Tangent bounds for a 3D quantum dot with 13 electrons (9 up, 4 down) at coupling 1

In the 3D continuum and in oscillator units, 13 electrons (9 up, 4 down) have H = Σ (pᵢ² + rᵢ²)/2 + Σ 1/rᵢⱼ, with 78 pairs. Bound the lowest energy E.

Final and intermediate bounds are rounded outwards (lower ones down, upper ones up), with their coefficients rounded in the safe direction. Gaps come from the printed bounds.

1. No repulsion. The shells hold 1, 3, 5 up and 1, 3 down, with 16 quanta in all, so E ≥ 16 + 39/2 = 35.5.

2. One tangent. 1/r is convex in r², so 1/r ≥ 3/(2d) − r²/(2d³) for any d > 0, which leaves a solvable oscillator. The sum of rᵢⱼ² is the particle number times the sum of squared distances from the centre of mass, so only the relative modes soften, to a frequency Ω. Here Ω² = 1 − 13/d³ and the constant is 117/d. Filling shells, the relative modes give at least 34Ω. At and near the optimized d:
d = 2.6: Ω = √(1 − 13/2.6³) ≥ 0.5102 and E ≥ 3/2 + 34·0.5102 + 117/2.6 ≥ 63.84
d = 2.9: Ω = √(1 − 13/2.9³) ≥ 0.6833 and E ≥ 3/2 + 34·0.6833 + 117/2.9 ≥ 65.07
d = 3.6: Ω = √(1 − 13/3.6³) ≥ 0.8493 and E ≥ 3/2 + 34·0.8493 + 117/3.6 ≥ 62.87

3. A tangent for each kind of pair. Take d = 2.8 for the 36 ↑↓ pairs, 3 for the 36 ↑↑ pairs and 3 for the six ↓↓ pairs.
The ↑ and ↓ clouds oscillate against each other at √(1 − 13/2.8³) ≥ 0.6385.
Within ↑ there are at least 25 quanta with zero-point motion, at √(1 − 9/3³ − 4/2.8³) ≥ 0.6960.
Within ↓ there are at least 15/2 quanta with zero-point motion, at √(1 − 4/3³ − 9/2.8³) ≥ 0.6647.
E ≥ 3/2 + (3/2)·0.6385 + 25·0.6960 + (15/2)·0.6647 + 54/2.8 + 54/3 + 9/3 ≥ 65.12.

4. Onsager's smearing. Smear each electron over a ball of radius 0.43R, which can only lower the repulsion, and add an opposite ball of charge 13 and radius R at their centre of mass. The field's energy is positive, a ball's own is 0.6Q²/radius, and the big one's potential at a distance s is at least 13(3R² − s²)/(2R³). So Σ 1/rᵢⱼ ≥ C/R − Σ rᵢⱼ²/(2R³), with C = 1.5·13² − 0.3·13²·0.43² − 0.6·13² − 0.6·13/0.43 ≥ 124.5, where step 2 had 117.
R = 2.84: Ω = √(1 − 13/2.84³) ≥ 0.6576 and E ≥ 3/2 + 34·0.6576 + 124.5/2.84 ≥ 67.69

5. A determinant. Fill the unit oscillator's orbitals, labelled by Cartesian quanta: (0,0,0) (1,0,0) (0,1,0) (0,0,1) (2,0,0) (1,1,0) (1,0,1) (0,2,0) (0,1,1) for spin up; (0,0,0) (1,0,0) (0,1,0) (0,0,1) for spin down. The pair distribution follows from the form factors ⟨a|e^(ik·r)|b⟩, quoted without e^(−x/2), where x = k²/2. Each mode contributes the Laguerre polynomial Lₙ(y) on the diagonal, and the squared modulus (m!/n!)y^(n−m)[Lₘ^(n−m)(y)]² between m < n quanta, with y half the square of that component of k.
Averaged over directions, the square of the diagonal form factors' sum is 169 − 416x/3 + 39.2x² − 464x³/105 + 8x⁴/45.
Exchange removes the sum of all squared moduli, 9 + 61x²/15 − 24x³/35 + 8x⁴/45 (spin up) and 4 + x² (spin down).
Halving the rest, Σ⟨e^(ik·rᵢⱼ)⟩ = (78 − 208x/3 + 256x²/15 − 28x³/15)e^(−x). By Fourier transformation, xʲe^(−x) adds to ⟨rˢ⟩ the Gaussian's value times (−s/2)(1 − s/2)…(j − 1 − s/2).
In Σ⟨1/rᵢⱼ⟩ the powers of x count as 1, 1/2, 3/4, 15/8 times √(2/π), which gives (78 − 104/3 + 12.8 − 7/2)·√(2/π) ≤ 41.996.
No particle can lose a quantum, so the centre of mass is in its ground state, and the relative motion has the oscillator energy 16 + 18 = 34, half of it kinetic.

6. The upper bound. Stretching only the relative coordinates by t gives ⟨H⟩ ≤ 3/2 + 17/t² + 17t² + 41.996/t. At t = 1.27, E ≤ 72.53.

Result: 67.69 ≤ E ≤ 72.53. Relative to the trial energy's rise above step 1, 37.03, the gaps are 20.1% (one tangent), 20.0% (tangents by spin) and 13.1% (Onsager). The trial state's pairs have an rms distance of 1.27·√(13·34/78) ≈ 3.02 and a mean 1/r of 0.424, where step 2's tangent at d = 2.9 credits them with 0.330.

The smearing and the same determinant at other couplings, with gaps relative to the upper bound's rise above 71/2:
Coupling 0.2: 42.511 ≤ 3/2 + 34·√(1 − 2.6/2.4³) + 24.9/2.4 ≤ E ≤ 3/2 + 17(1.06² + 1/1.06²) + 8.3992/1.06 ≤ 43.655, a gap of 14.0%
Coupling 0.6: 55.601 ≤ 3/2 + 34·√(1 − 7.8/2.65³) + 74.7/2.65 ≤ E ≤ 3/2 + 17(1.17² + 1/1.17²) + 25.1976/1.17 ≤ 58.727, a gap of 13.5%
Coupling 1.5: 81.74 ≤ 3/2 + 34·√(1 − 19.5/3.06³) + 186.75/3.06 ≤ E ≤ 3/2 + 17(1.37² + 1/1.37²) + 62.994/1.37 ≤ 88.45, a gap of 12.7%
Coupling 2.5: 107.24 ≤ 3/2 + 34·√(1 − 32.5/3.44³) + 311.25/3.44 ≤ E ≤ 3/2 + 17(1.55² + 1/1.55²) + 104.99/1.55 ≤ 117.16, a gap of 12.1%
Coupling 5: 161.73 ≤ 3/2 + 34·√(1 − 65/4.16³) + 622.5/4.16 ≤ E ≤ 3/2 + 17(1.9² + 1/1.9²) + 209.98/1.9 ≤ 178.10, a gap of 11.5%